Where Temple's bound loses for ¹A₁, ³T₂ and ¹T₂ in He₄H⁷⁺ (centred tetrahedron, R = 0.8 bohr)

Two electrons move in the continuum around fixed nuclei: He(1), He(2), He(3) and He(4) form a regular tetrahedron, at a distance R from H at its centre, where R = 0.8. In atomic units Ĥ = h₁ + h₂ + 1/r₁₂, with h = −∇²/2 − 1/r_H − 2/r_He(1) − 2/r_He(2) − 2/r_He(3) − 2/r_He(4). Energies omit the nuclear repulsion, 4·2/0.8 + 6·4/1.3064 ≈ 28.371. The point group is Td, with H at (0, 0, 0) and He(1) at (0.46, 0.46, 0.46) and the others placed by symmetry. In each of the sectors ¹A₁ (totally symmetric), ³T₂ (transforming like z) and ¹T₂, the levels are E₀ ≤ E₁ ≤ …, with each multiplet counted once. How is a trial function's residual spread over kinetic energy, and what does weighting it gain?

Bounds are rounded outwards (lower ones and ρ down, upper ones up), and gaps and percentages come from the printed numbers. Gaps, w and w·m are rounded up, and shares of ‖r‖² down.

Certified lower bounds on the levels of h include −9.478 (1a₁), −6.924 (1t₂), −4.715 (2a₁), −4.278 (2t₂) and −3.334 (3t₂). Their sums bound the levels of Ĥ, as the repulsion is positive. Bazley's projection, 1/r₁₂ ≥ (Q r₁₂ Q)⁻¹ with Q spanned by the pairs of 36 orbitals, restores part of it:

sector | some low configurations without repulsion | Bazley's E₀ ≥ | Bazley's E₁ ≥
¹A₁ | (1a₁)² −18.956, 1a₁ 2a₁ −14.193, (1t₂)² −13.848 | −17.740 | −13.318
³T₂ | 1a₁ 1t₂ −16.402, 1a₁ 2t₂ −13.756, 1a₁ 3t₂ −12.812 | −15.559 | −13.020
¹T₂ | 1a₁ 1t₂ −16.402, (1t₂)² −13.848, 1a₁ 2t₂ −13.756 | −15.252 | −13.088

For a normalized ψ of K symmetrized correlated Gaussians, λ = ⟨Ĥ⟩ is an upper bound and r = (Ĥ − λ)ψ is the residual. If λ < ρ ≤ E₁, then (Ĥ − E₀)(Ĥ − ρ) ≥ 0, which gives Temple's E₀ ≥ λ − ‖r‖²/(ρ − λ). Even with half its kinetic energy, h is certified to stay above −11.4. So with T the electrons' kinetic energy and any s > 0, Ĥ + c ≥ (T + s)/2 for c = 22.8 + s/2. Dividing the product by Ĥ + c discounts the residual's short wavelengths, and gives the weighted bound E₀ ≥ λ − μ(ρ + c)/(ρ − λ) for a certified μ ≥ 2⟨r|(T + s)⁻¹|r⟩. Both norms are rounded up far enough to cover the rounding of λ.

Both norms come from m(t) = ⟨r|exp(−tT)|r⟩, in which kinetic energies above about 1/t are damped: ‖r‖² = m(0), and μ must be at least 2∫exp(−st)m(t)dt over t > 0. That integrand is convex, so trapezoids overestimate it, and any μ ≥ Σ w·m will do. The weight w is exp(−st) times the lengths of the intervals beside t, with 2/s for the unbounded one. Each sector's first table has m for several bases, and that sum for the largest, all rounded up. Its second compares some smaller bases' gaps with their error, estimated by the height δ of their λ above the best one.

¹A₁ has ρ = −13.318, s = 5 and c = 25.3:

t | m, K = 4 | m, K = 16 | m, K = 64 | w | w·m
0 | 5.61 | 2.01 | 0.291 | 5.00×10⁻⁶ | 1.46×10⁻⁶
5×10⁻⁶ | not computed | not computed | 0.0488 | 2.00×10⁻⁵ | 9.76×10⁻⁷
2×10⁻⁵ | not computed | not computed | 0.0160 | 9.50×10⁻⁵ | 1.52×10⁻⁶
0.0001 | not computed | 0.656 | 0.00521 | 0.000480 | 2.51×10⁻⁶
0.0005 | 2.65 | 0.201 | 0.00186 | 0.00190 | 3.54×10⁻⁶
0.002 | 1.39 | 0.0672 | 0.000678 | 0.00941 | 6.38×10⁻⁶
0.01 | 0.498 | 0.0170 | 0.000159 | 0.0457 | 7.27×10⁻⁶
0.05 | 0.0835 | 0.00274 | 1.93×10⁻⁵ | 0.148 | 2.86×10⁻⁶
0.2 | 0.00989 | 0.000428 | 1.71×10⁻⁶ | 0.203 | 3.48×10⁻⁷

The sum is at most 2.69×10⁻⁵. With μ = 2.69×10⁻⁵ and λ = −17.6919895 the gap is 2.69×10⁻⁵·11.982/4.3739895 ≤ 0.0000737, against Temple's 0.291/4.3739895 ≤ 0.0666. So E₀ ∈ [−17.6920632, −17.6919895].

K | λ | δ | ‖r‖² | μ | Temple gap/δ | weighted gap/δ
1 | −17.454 | 0.238 | 12.0 | 0.447 | 12 | 5.4
2 | −17.587 | 0.105 | 9.14 | 0.210 | 20 | 5.6
4 | −17.666 | 0.0260 | 5.61 | 0.0582 | 50 | 6.2
8 | −17.6854 | 0.00659 | 3.09 | 0.0158 | 107 | 6.6
16 | −17.69092 | 0.00107 | 2.01 | 0.00281 | 430 | 7.2

³T₂ has ρ = −13.02, s = 5 and c = 25.3:

t | m, K = 8 | m, K = 32 | m, K = 128 | w | w·m
0 | 4.21 | 1.11 | 0.219 | 5.00×10⁻⁶ | 1.10×10⁻⁶
5×10⁻⁶ | not computed | not computed | 0.0223 | 2.00×10⁻⁵ | 4.46×10⁻⁷
2×10⁻⁵ | not computed | not computed | 0.00844 | 9.50×10⁻⁵ | 8.02×10⁻⁷
0.0001 | not computed | 0.162 | 0.00283 | 0.000480 | 1.36×10⁻⁶
0.0005 | 1.16 | 0.0612 | 0.00104 | 0.00190 | 1.98×10⁻⁶
0.002 | 0.488 | 0.0193 | 0.000422 | 0.00941 | 3.98×10⁻⁶
0.01 | 0.180 | 0.00525 | 0.000131 | 0.0457 | 5.99×10⁻⁶
0.05 | 0.0344 | 0.000800 | 1.84×10⁻⁵ | 0.148 | 2.73×10⁻⁶
0.2 | 0.00319 | 7.52×10⁻⁵ | 1.49×10⁻⁶ | 0.203 | 3.03×10⁻⁷

The sum is at most 1.87×10⁻⁵. With μ = 1.87×10⁻⁵ and λ = −15.5472428 the gap is 1.87×10⁻⁵·12.28/2.5272428 ≤ 0.0000909, against Temple's 0.219/2.5272428 ≤ 0.0867. So E₀ ∈ [−15.5473337, −15.5472428].

K | λ | δ | ‖r‖² | μ | Temple gap/δ | weighted gap/δ
2 | −15.429 | 0.118 | 11.0 | 0.222 | 39 | 9.6
4 | −15.509 | 0.0382 | 7.05 | 0.0736 | 74 | 9.5
8 | −15.536 | 0.0112 | 4.21 | 0.0230 | 149 | 10
16 | −15.5450 | 0.00224 | 2.09 | 0.00499 | 370 | 11
32 | −15.54691 | 0.000333 | 1.11 | 0.000863 | 1319 | 13

¹T₂ has ρ = −13.088, s = 5 and c = 25.3:

t | m, K = 8 | m, K = 32 | m, K = 128 | w | w·m
0 | 5.76 | 1.44 | 0.301 | 2.00×10⁻⁵ | 6.02×10⁻⁶
2×10⁻⁵ | not computed | not computed | 0.0292 | 0.000100 | 2.92×10⁻⁶
0.0001 | not computed | 0.336 | 0.00796 | 0.000480 | 3.83×10⁻⁶
0.0005 | 2.46 | 0.136 | 0.00242 | 0.00190 | 4.60×10⁻⁶
0.002 | 1.26 | 0.0433 | 0.000931 | 0.00941 | 8.77×10⁻⁶
0.01 | 0.457 | 0.0119 | 0.000267 | 0.0457 | 1.23×10⁻⁵
0.05 | 0.0702 | 0.00190 | 3.80×10⁻⁵ | 0.148 | 5.63×10⁻⁶
0.2 | 0.00652 | 0.000181 | 3.38×10⁻⁶ | 0.203 | 6.87×10⁻⁷

The sum is at most 4.48×10⁻⁵. With μ = 4.48×10⁻⁵ and λ = −15.193268 the gap is 4.48×10⁻⁵·12.212/2.105268 ≤ 0.000260, against Temple's 0.301/2.105268 ≤ 0.143. So E₀ ∈ [−15.193528, −15.193268].

K | λ | δ | ‖r‖² | μ | Temple gap/δ | weighted gap/δ
1 | −14.690 | 0.503 | 14.4 | 0.740 | 18 | 11
2 | −15.015 | 0.178 | 11.7 | 0.310 | 34 | 11
4 | −15.105 | 0.0883 | 8.02 | 0.147 | 45 | 10
8 | −15.168 | 0.0253 | 5.76 | 0.0522 | 109 | 12
16 | −15.1881 | 0.00517 | 3.47 | 0.0125 | 320 | 14

At most 2.72 m(t) of ‖r‖² can lie at kinetic energies T < 1/t, so the rest lies higher. That share is shown for the largest basis, using a lower bound on its ‖r‖². The table also gives the factors by which the error and the two norms fall as K grows, and the enclosure's width relative to the ionization energy (the ion's ground energy, from a separate trial function, less this level's upper bound: −9.477 + 17.691 = 8.214 for ¹A₁, −9.477 + 15.547 = 6.070 for ³T₂, −9.477 + 15.193 = 5.716 for ¹T₂).

sector | share of ‖r‖² | K | δ falls by | μ by | ‖r‖² by | width | seconds for the largest basis
¹A₁ | 1 − 2.72·0.0160/0.290 ≥ 84% at T > 50000 | 4 → 16 | 24 | 21 | 2.8 | 0.00090% | 88
³T₂ | 1 − 2.72·0.0223/0.217 ≥ 72% at T > 200000 | 8 → 32 | 34 | 27 | 3.8 | 0.0015% | 120
¹T₂ | 1 − 2.72·0.0292/0.299 ≥ 73% at T > 50000 | 4 → 16 | 17 | 12 | 2.3 | 0.0045% | 99